Weighted Anderson clusters for a spin-½ Heisenberg strip with three sites, one square and three pentagons per cell

Each cell n ∈ ℤ has spins aₙ, bₙ and cₙ of length ½ (ħ = 1), and

H = Σₙ [aₙ·bₙ + bₙ·aₙ₊₁ + aₙ·cₙ + cₙ·aₙ₊₂ + cₙ·cₙ₊₁].

Bound the ground-state energy per cell, e, by sharing each coupling among its copies in a finite cluster, equally and then optimally.

Gaps come from the printed, rounded bounds.

If the translates of K add up to H, then e is at least K's lowest level. All bounds are verified and rounded outwards. On the consecutive sites c₁, a₂, b₂, c₂, a₃ (written c₁…a₃), equal shares give

K = a₂·b₂ + b₂·a₃ + a₂·c₂ + c₁·a₃ + c₁·c₂.

The sectors of K begin at −(3 + 2√5)/4 ≈ −1.86803 for total spin ½ (5 multiplets), −0.559 for 3/2 (4) and 1.25 for 5/2 (1). So e ≥ −1.869.

On c₁…c₃, equal shares give

K = (1/2) (a₂·b₂ + a₃·b₃ + a₂·c₂ + a₃·c₃ + c₁·c₂ + c₂·c₃) + b₂·a₃ + c₁·a₃.

The sectors of K begin at −1.843 for total spin ½ (14 multiplets), −1.686 for 3/2 (14), −0.749 for 5/2 (6) and 1.25 for 7/2 (1). So e ≥ −1.843.

The lowest multiplet has ⟨a₂·b₂⟩ = −0.65 and ⟨a₃·b₃⟩ = −0.27; ⟨a₂·c₂⟩ = −0.0003 and ⟨a₃·c₃⟩ = −0.25; ⟨c₁·c₂⟩ = −0.32 and ⟨c₂·c₃⟩ = −0.63. To first order, moving part of a positive coupling to a copy with a higher mean raises the level. Optimizing and rounding gives

K = 0.4 a₂·b₂ + 0.6 a₃·b₃ + b₂·a₃ + 0.6 a₂·c₂ + 0.4 a₃·c₃ + c₁·a₃ + 0.7 c₁·c₂ + 0.3 c₂·c₃.

The sectors of K begin at −1.758 for total spin ½, −1.760 for 3/2, −0.760 for 5/2 and 1.25 for 7/2. So e ≥ −1.760. This cluster's −1.757 in the table below uses the shares before rounding.

Matrix-product states of bond dimension χ give e ≤ −1.250 (χ = 2), −1.466 (χ = 4), −1.509 (χ = 8), −1.521 (χ = 16), −1.524 (χ = 32) and −1.525 (χ = 48). For 12 of the 25 clusters tried, picked by their results, the table has the lower bound with equal shares, that level's total spin, and the bound with optimized shares. A gap is the distance to −1.525 as a fraction of |e| ≈ 1.525.

cluster | spins | states | equal shares | total spin | gap | optimized | gap | time
c₁…a₃ | 5 | 32 | −1.869 | degenerate | 23% | −1.869 | 23% | 0.01 s
b₁…a₃ | 6 | 64 | −1.955 | 1 | 28% | −1.869 | 23% | 0.03 s
c₁…c₃ | 7 | 128 | −1.843 | ½ | 21% | −1.757 | 15% | 0.03 s
c₁…a₄ | 8 | 256 | −1.838 | 0 | 21% | −1.671 | 9.6% | 0.05 s
b₁…a₄ | 9 | 512 | −1.775 | ½ | 16% | −1.669 | 9.4% | 0.1 s
c₁…c₄ | 10 | 1024 | −1.727 | 1 | 13% | −1.643 | 7.7% | 0.2 s
a₁…b₄ | 11 | 2048 | −1.800 | ½ | 18% | −1.654 | 8.5% | 0.3 s
b₁…c₄ | 11 | 2048 | −1.742 | 3/2 | 14% | −1.632 | 7.0% | 0.3 s
c₁…a₅ | 11 | 2048 | −1.703 | ½ | 12% | −1.625 | 6.6% | 0.3 s
b₁…a₅ | 12 | 4096 | −1.681 | 1 | 10% | −1.615 | 5.9% | 0.5 s
c₁…c₅ | 13 | 8192 | −1.670 | ½ | 9.5% | −1.594 | 4.5% | 0.8 s
c₁…a₆ | 14 | 16384 | −1.667 | 0 | 9.3% | −1.583 | 3.8% | 2 s

So −1.583 ≤ e ≤ −1.525. The lower bound comes from the row c₁…a₆, by a separate certificate that is not printed. Optimized, c₁…c₄ already beats the −1.667 of 14 spins with equal shares.

On c₁…a₆, the rounded shares below, listed from left to right, prove e ≥ −1.584. This cluster's −1.583 in the table above uses the shares before rounding. At the optimum, some state of the lowest level gives all copies of a term one mean. The means are uncertified.

term | copies' means at equal shares | new shares | common mean at the optimum | trial state
aₙ·bₙ | −0.69, −0.36, −0.46, −0.15 | 0.07, 0.33, 0.39, 0.21 | −0.364 | −0.363
bₙ·aₙ₊₁ | −0.15, −0.46, −0.36, −0.69 | 0.21, 0.39, 0.33, 0.07 | −0.364 | −0.363
aₙ·cₙ | −0.12, −0.34, −0.08, −0.25 | 0.13, 0.35, 0.36, 0.16 | −0.254 | −0.230
cₙ·aₙ₊₂ | −0.25, −0.08, −0.34, −0.12 | 0.16, 0.36, 0.35, 0.13 | −0.254 | −0.230
cₙ·cₙ₊₁ | −0.59, −0.30, −0.30, −0.59 | 0.17, 0.33, 0.33, 0.17 | −0.346 | −0.338

Periodic rings have the uncertified energies per cell −1.3997 for 3 cells (above [−1.583, −1.525]), −1.5789 for 4 (inside) and −1.4877 for 5 (above).

With coupling J on cₙ·cₙ₊₁, the cluster c₁…c₃ has these rounded best shares. The upper bounds use χ ≤ 16.

J | equal-share bound | shares of aₙ·bₙ | aₙ·cₙ | cₙ·cₙ₊₁ | e ≥ | e ≤
0.25 | −1.597 | 0.3, 0.7 | 0.25, 0.75 | 0.15, 0.1 | −1.514 | −1.385
0.5 | −1.613 | 0.38, 0.62 | 0.4, 0.6 | 0.34, 0.16 | −1.575 | −1.384
1.5 | −2.084 | 0.4, 0.6 | 0.7, 0.3 | 0.9, 0.6 | −1.980 | −1.702
2 | −2.328 | 0.4, 0.6 | 0.8, 0.2 | 1.2, 0.8 | −2.205 | −1.900